Temple and Schur bounds for Fe₄ as a butterfly

All 4 sites are Fe³⁺ (s = 5/2). H = Σ J Sᵢ·Sⱼ over 5 bonds (model values, cm⁻¹):
J = 30 on 1–2, 1–4
J = 26 on 2–3
J = 25 on 1–3, 2–4
Bound E(S), the lowest energy of total spin S, and find the ground state's spin.

Bounds are rounded outwards (lower ones down, upper ones up), and the squared elements w and the terms of Schur's sum are rounded up. Errors and differences come from the printed numbers.

With S(…) summing spins, H is H₀ = 30 S₁·S₂ + 25 S(1,2)·S(3,4) plus V = 5 S₁·S₄ + S₂·S₃. If S(1,2) and S(3,4) have spins a and b, H₀ has Kambe's levels ε = 2.5 a(a+1) − 12.5 b(b+1) + 12.5 S(S+1) − 262.5. Piece by piece,
  5 S₁·S₄ ≥ −5×(5/2)×(5/2 + 1) = −43.75
  S₂·S₃ ≥ −(5/2)×(5/2 + 1) = −8.75
So V ≥ −43.75 − 8.75 = −52.5.

By Weyl, a sector's nth level is at least its nth ε − 52.5; ρ is this bound for n = 2. Its first Kambe state has ⟨H⟩ = η ≥ E, where each bond of V adds J × projection factors × the dot product of the groups it joins. V's squared elements w to other states follow from 6j symbols, and only nonzero ones are listed. Temple gives E ≥ η − Σw/(ρ − η) if η < ρ. The Schur complement gives E ≥ L if L < ρ and Σ w/(ε − 52.5 − L) ≤ η − L.

S = 0, 6 multiplets: (a, b) = (5, 5) at ε = −562.5, (4, 4) at −462.5, (3, 3) at −382.5, (2, 2) at −322.5, …
  η = −562.5 + 5×(1/2)×(1/2)×(−30) + 1×(1/2)×(1/2)×(−30) = −607.5, and ρ = −515.
  To (4, 4) at −462.5: w = (5 + 1)²×275/144 = 68.75
  Temple: E ≥ −607.5 − 68.75/92.5 ≥ −608.244.
  Schur: L = −608.238 works, as 68.75/93.238 ≤ 0.7374 ≤ 0.738.

S = 1, 15 multiplets: (a, b) = (4, 5) at ε = −562.5, (5, 5) at −537.5, (3, 4) at −457.5, (4, 4) at −437.5, …
  η = −562.5 + 5×(1/2)×(1/2)×(−24) + 1×(1/2)×(1/2)×(−24) = −598.5, and ρ = −590.
  To (5, 5) at −537.5: w = (5 − 1)²×3/8 = 6
  To (3, 4) at −457.5: w = (5 + 1)²×275/81 < 122.23
  To (4, 4) at −437.5: w = (5 − 1)²×11/36 < 4.8889
  To (5, 4) at −412.5: w = (5 + 1)²×1/1296 < 0.027778
  Temple: E ≥ −598.5 − 133.146678/8.5 ≥ −614.165.
  Schur: L = −600.469 works, as 6/10.469 + 122.23/90.469 + 4.8889/110.469 + 0.027778/135.469 ≤ 0.57313 + 1.35108 + 0.04426 + 0.00021 = 1.96868 ≤ 1.969.

Diagonalization certifies −608.10049 ≤ E(0) ≤ −608.10048. Errors from that upper end, relative to η − E ≈ −607.5 + 608.10048 = 0.60048, with Schur and Ritz keeping the lowest Kambe states exactly:
  Weyl: ≥ −615 (1149%)
  Temple: ≥ −608.244 (24%)
  1 state: ≥ −608.238 (23%), ≤ −607.5 (100%)
  2 states: ≥ −608.1016 (0.19%), ≤ −608.0947 (0.96%)
  3 states: ≥ −608.10050 (<0.01%), ≤ −608.10043 (<0.01%)
Second-order perturbation theory, −607.5 − 68.75/100 ≈ −608.188, is too low by 15% of η − E.

For other spins Weyl gives E(2) ≥ −585 from (3, 5), E(3) ≥ −525 from (2, 5), E(4) ≥ −435 from (1, 5), and no less for the rest. So S = 0 is lowest, by between −600.469 + 608.10048 = 7.63148 and −598.5 + 608.10049 = 9.60049 cm⁻¹.